A correlation in the attractive lattice gas on the honeycomb lattice with third neighbours

The infinite honeycomb lattice with third neighbours has sites A and B in each cell (x,y). The bonds are A–B, A–B(−1,0), A–B(0,−1), A–B(−1,−1), A–B(−1,1), A–B(1,−1) and their translates, where a bare letter means cell 0. Each site holds n = 0 or 1 particles. The Boltzmann weight has a factor 2^(nᵢnⱼ) for each bond and (1/8)^nᵢ for each site. Bound ⟨nᵢnⱼ⟩ on sites A and B(0,−1), averaged over the lattice's symmetries, in any periodic Gibbs state.

Bounds are rounded outwards (lower ones down, upper ones up), and the gaps between them come from the printed numbers.

Averaging over lattice symmetries keeps a state Gibbs. In a Gibbs state any finite set of free sites has Boltzmann probabilities given its boundary (the Dobrushin–Lanford–Ruelle equations), but the boundary's distribution is unknown. So any quantity's average lies between its least and greatest conditional mean, and terms that average to zero by symmetry may be added to it first. The tables give these conditional means, with one boundary state for each distinct row of means, and in each ⟨X⟩ is the wanted average.

Let site 0 = A be free, with the boundary 1 = B, 2 = B(−1,0), 3 = B(0,−1), 4 = B(−1,−1), 5 = B(−1,1), 6 = B(1,−1). Take X = (n₀n₁ + n₀n₂ + n₀n₃)/3, Y = n₀, V = (n₁ + n₂ + n₃ + n₄ + n₅ + n₆)/6 and W = (n₁ + n₂ + n₃)/3. By symmetry ⟨Y⟩ = ⟨V⟩ and ⟨Y⟩ = ⟨W⟩.
boundary | odds 0:1 | X | Y | V | W | X + 3(Y − V) + (1/3)(Y − W) | X + (15/4)(Y − V) + (4/5)(Y − W)
000000 | 8:1 | 0 | 1/9 | 0 | 0 | 0.370 | 0.506
000001 | 4:1 | 0 | 1/5 | 1/6 | 0 | 0.167 | 0.285
000011 | 2:1 | 0 | 1/3 | 1/3 | 0 | 1/9 | 0.267
000111 | 1:1 | 0 | 1/2 | 1/2 | 0 | 0.167 | 0.400
001000 | 4:1 | 1/15 | 1/5 | 1/6 | 1/3 | 0.122 | 0.085
001001 | 2:1 | 1/9 | 1/3 | 1/3 | 1/3 | 1/9 | 0.111
001011 | 1:1 | 1/6 | 1/2 | 1/2 | 1/3 | 0.222 | 0.300
001111 | 1:2 | 2/9 | 2/3 | 2/3 | 1/3 | 0.333 | 0.489
011000 | 2:1 | 2/9 | 1/3 | 1/3 | 2/3 | 1/9 | −0.044
011001 | 1:1 | 1/3 | 1/2 | 1/2 | 2/3 | 0.278 | 0.200
011011 | 1:2 | 4/9 | 2/3 | 2/3 | 2/3 | 0.444 | 0.444
011111 | 1:4 | 8/15 | 4/5 | 5/6 | 2/3 | 0.478 | 103/200
111000 | 1:1 | 1/2 | 1/2 | 1/2 | 1 | 0.333 | 0.100
111001 | 1:2 | 2/3 | 2/3 | 2/3 | 1 | 0.556 | 0.400
111011 | 1:4 | 4/5 | 4/5 | 5/6 | 1 | 0.633 | 103/200
111111 | 1:8 | 8/9 | 8/9 | 1 | 1 | 0.519 | 0.383
X + 3(Y − V) + (1/3)(Y − W) is least at 000011, 001001 and 011000, so ⟨X⟩ ≥ 1/9. X + (15/4)(Y − V) + (4/5)(Y − W) is greatest at 011111 and 111011, so ⟨X⟩ ≤ 103/200.

Using every such identity gives a linear program for the boundary states' probabilities. Each row below adds one set of free sites, which replaces any that it contains. Gaps are relative to |⟨nᵢnⱼ⟩|, which is 0.308 at the Monte Carlo estimate.
region added | unknowns | ⟨nᵢnⱼ⟩ ≥ | ⟨nᵢnⱼ⟩ ≤ | gap | time
each single site | 20 | 0.111 | 0.513 | 131% | 0.02 s
B(−1,0), A | 288 | 0.217 | 0.411 | 63% | 0.1 s
B(−1,−1), A | 576 | 0.230 | 0.390 | 52% | 0.6 s

In row 2, the range is [0.024, 0.781] from one region and its own symmetries alone, [0.163, 0.497] with identities between single sites and [0.179, 0.464] with those between pairs. The largest shifts, in total variation, that each neighbour alone can cause in a site's distribution sum to as much as 6×1/6 = 1.00, so Dobrushin's criterion does not apply. With the weight 2^(nᵢnⱼ) changed to w^(nᵢnⱼ), row 2 gives [0.020, 0.022] at w = 5/4, [0.033, 0.044] at w = 3/2, [0.969, 0.976] at w = 3 and [0.998, 0.999] at w = 5.